¹⁸⁷Pb in the i13/2–p3/2–f5/2–p1/2 shell model with a quadrupole force, spin 5/2

¹⁸⁷Pb is modelled as five neutrons outside an inert ¹⁸²Pb core, in the finite basis of the orbits 0i13/2, 2p3/2, 1f5/2 and 2p1/2 at ε = 0, 0.7, 1 and 1.6 MeV. They interact only through the force −0.006 MeV·(r₁r₂/b²)² P₂(cos θ₁₂) between distinct nucleons, for oscillator orbitals of length b. Bound E, the lowest of the 245 levels with spin I = 5/2 and either parity.

Bounds are rounded outwards (lower ones down, upper ones up). Gaps come from the printed numbers.

Some diagonal elements of the interaction V, in MeV:
i13/2–i13/2, J = 0, 2, 4, 6, 8, 10, 12: −0.083, −0.068, −0.037, 0.002, 0.034, 0.040, −0.004
i13/2–p3/2, J = 5…8: −0.036, 0.022, 0.034, −0.023
i13/2–f5/2, J = 4…9: −0.051, −0.010, 0.022, 0.037, 0.022, −0.033
p3/2–p3/2, J = 0, 2: −0.051, 0.030
p3/2–f5/2, J = 1…4: −0.037, −0.002, 0.040, −0.009
f5/2–f5/2, J = 0, 2, 4: −0.058, −0.006, 0.029
Between J = 0 pairs in i13/2, p3/2, f5/2, p1/2, V ≈ [−0.083, 0, 0, 0; 0, −0.051, −0.015, −0.072; 0, −0.015, −0.058, −0.075; 0, −0.072, −0.075, 0].

Average over all determinants of (i13/2)⁵. Pair counts times means of the unrounded V are 10·0.006 for i13/2–i13/2. With Σε = 0, this centroid, taken without regard to spin, is 0.06.

H is the sum over 10 pairs of V + (ε₁ + ε₂)/4, whose lowest eigenvalues are at least −0.084 (J = 0⁺), −0.069 (J = 2⁺), −0.037 (J = 4⁺) and −0.005 (J = 12⁺). So E ≥ 10·(−0.084) ≥ −0.84. By Sasaki's bound one pair state holds at most (5 − 1)/2 = 2 pairs, so filling the multiplets gives E ≥ 2·(−0.084) + 8·(−0.069) ≥ −0.72.

Minimizing ⟨H⟩ over two-body density matrices that obey necessary conditions gives a lower bound. Coupled to good angular momentum, the matrix has 67 entries, with ⟨I²⟩ = 35/4 (which fixes the spin only on average). D, Q and G require ⟨O†O⟩ ≥ 0 for O = aa, a†a† and a†a, and T1 and T2 require ⟨O†O + OO†⟩ ≥ 0 for a†a†a† and a†a†a, in blocks labelled by the rank and parity of O. Where a row's optimum clearly violates a block not yet imposed, one is named.
conditions | blocks, largest size | E ≥ | gap | violated eigenvalue | time
D | 15, 6 | −0.46 | 300% | G(5⁺): −0.66 | 30 ms
DQ | 30, 6 | −0.46 | 300% | G(5⁺): −0.66 | 40 ms
DG | 35, 9 | −0.27 | 154% | T2(17/2⁺): −0.21 | 70 ms
DQG | 50, 9 | −0.27 | 154% | T2(17/2⁺): −0.21 | 80 ms
+T1 | 80, 16 | −0.25 | 138% | T2(19/2⁺): −0.14 | 0.2 s
+T2 | 115, 50 | −0.19 | 92% | – | 0.9 s
From above, diagonalization in the better parity sector (1,870 states, 0.2 s) gives −0.07. So −0.19 ≤ E ≤ −0.07 MeV, with the lower bound from the +T2 row, whose own certificate isn't printed. Gaps to that upper bound are shares of 0.13 MeV, the trial state's gain below the centroid.

In the trial state, the DQG certificate's squares make up its gap of 0.20 MeV (G 71%, D 29%). Of its 20 G blocks, this matters most. Listed, from unrounded values, are the lowest eigenvalue at the DQ optimum, the MeV lost if the block is dropped, and its squares' value in the trial state.
block | eigenvalue | loss | value
(3⁺) | −0.63 | 0.046 | 0.11

The orbits' occupations (uncertified), and the number of pairs in the fullest J = 0 state:
optimum | i13/2 | p3/2 | f5/2 | p1/2 | pairs
DQ | 5.00 | <0.001 | <0.001 | <0.001 | 5.26
DQG | 5.00 | <0.001 | <0.001 | <0.001 | 0.81
+T1 | 5.00 | <0.001 | <0.001 | <0.001 | <0.001
+T2 | 5.00 | <0.001 | <0.001 | <0.001 | 1.16
diagonalization | 5.00 | 0 | 0 | 0 | 0.04

With ⟨H⟩ ≤ −0.07 added, the last rung proves that the lowest state has, on average, 4.80 to 5.00 nucleons in i13/2, 0.00 to 0.20 in p3/2, 0.00 to 0.14 in f5/2 and 0.00 to 0.08 in p1/2.